Closed-walk bounds for the Γ-matrix Kitaev model on a bond-depleted checkerboard lattice, K = (1, 3, 3)

Spins 3/2, each with five anticommuting Hermitian matrices Γ that square to 1, sit on an infinite checkerboard lattice with 1/3 of its bonds removed. Its 2D cell has four sites (A1, A2, B1, B2), and B2(0,−1) is B2 shifted by (0,−1) cells. Each cell's eight bonds form three symmetry classes:
class 1, K₁ = 1: A1–B1, A1–B2, A2–B1, A2–B2(0,−1) (making chains)
class 2, K₂ = 3: A1–A2(−1,0), A1–A2(−1,1) (making chains)
class 3, K₃ = 3: B1–B1(1,0), B2–B2(1,0) (making chains)
A site uses a different Γ for each of its bonds in H = Σ K ΓᵢΓⱼ. Bound the ground-state energy per site, e, without assuming a flux sector.

Bounds are rounded outwards (lower ones down, upper ones up). Gaps come from the printed bounds.

Kitaev's mapping turns H into free Majorana fermions with conserved bond signs uᵢⱼ = −uⱼᵢ = ±1. For the best signs, e = −⟨|ε|⟩/2, averaged over the eigenvalues ε of Mᵢⱼ = iKuᵢⱼ. Row sums show |ε| ≤ 8. The moments μₙ = ⟨εⁿ⟩ count closed walks, and odd loops cancel against their reverses. Let w₁, w₂, w₃, w₄ be the mean product of iu around these loops, from −1 (π flux) to 1:
w₁: A1–B1–B1(−1,0)–A2(−1,0), two squares a cell
w₂: A1–B1–A2–A1(1,0)–B2(1,0)–B2, four hexagons a cell
w₃: A1–B1–A2–A1(1,0)–A2(0,1)–B2, two hexagons a cell
w₄: A1–B1–B1(1,0)–A1(1,0)–B2(1,0)–B2, two hexagons a cell
With ΣK² = 20 at A1 and 20 at B1,
  μ₂ = 20
  μ₄ = 636 + 36w₁
  μ₆ = 23240 + 3240w₁ + 108w₂ + 54w₃ + 54w₄
  μ₈ = 912688 + 215280w₁ + 14112w₂ + 7056w₃ + 7056w₄ + 12960v
where −1 ≤ v ≤ 1 averages the 36 further loops a cell that 8 steps can trace.

Cauchy–Schwarz gives e ≥ −√μ₂/2 ≥ −2.2361. An even polynomial that touches t = |ε| from above at 3 and 6 uses more:
  32076 + 6075t² − 108t⁴ + t⁶ − 26244t = (t − 3)²(t − 6)²(99 + 18t + t²) ≥ 0.
Averaging gives 26244⟨|ε|⟩ ≤ 108128 − 648w₁ + 108w₂ + 54w₃ + 54w₄, which is at most 108992, at w₁ = −1, w₂ = 1, w₃ = 1 and w₄ = 1. So e ≥ −13624/6561 > −2.0766.

For a trial sector, take u = 1 along each bond as listed, but −1 on A2–B2(0,−1) and B2–B2(1,0), repeated in every cell. Then w₁ = −1, w₂ = 1, w₃ = −1 and w₄ = −1, and this sector has μ₄ = 600 and μ₆ = 20000. Hölder's inequality gives e ≤ −√(μ₂³/μ₄)/2 ≤ −1.8257, and polynomials under |ε| of degree 8 and 60 give −1.9464 and −2.0114. An uncertified band sum is −2.0132.

Any even polynomial above |ε| on [0, 8] bounds e from below once every loop is given its worst flux. A linear program picks one of each degree, and Sturm's theorem checks it. The last two columns describe the uncertified optimum, and like the gap they use the loop relations.
degree | loop types | e ≥ | with loop relations | relative gap to −2.0114 | touches at t | w₁, w₂, w₃, w₄
2 | 0 | −2.2361 | −2.2361 | 11% | 4.5 | –
4 | 1 | −2.1562 | −2.1562 | 7.2% | 3.9, 8.0 | −1
6 | 4 | −2.0723 | −2.0659 | 2.7% | 2.4, 5.8 | −1, 1, −1, −1
8 | 16 | −2.0661 | −2.0564 | 2.2% | 2.2, 5.7, 8.0 | −1, 0, 0, 0
10 | 61 | −2.0529 | −2.0385 | 1.3% | 1.8, 4.9, 6.3 | −0.86, 0.44, −0.30, −0.30
Loops of types 1 and 2 merge into one of type 3, whose sign is their product. That relation requires −w₁ + w₂ + w₃ ≤ 1. Without the relations, the optimum at degree 6 has w₁ = −1, w₂ = 1 and w₃ = 1, which makes the left side 3.

The best lower bound is the table's entry for degree 10 with loop relations, from a separate polynomial that isn't printed. So −2.0385 ≤ e ≤ −2.0114. The 0.0271 between the bounds is too wide for this energy argument to fix the sign of w₁, w₂ or w₃. Only w₁, w₂ and w₃ were tested in this way.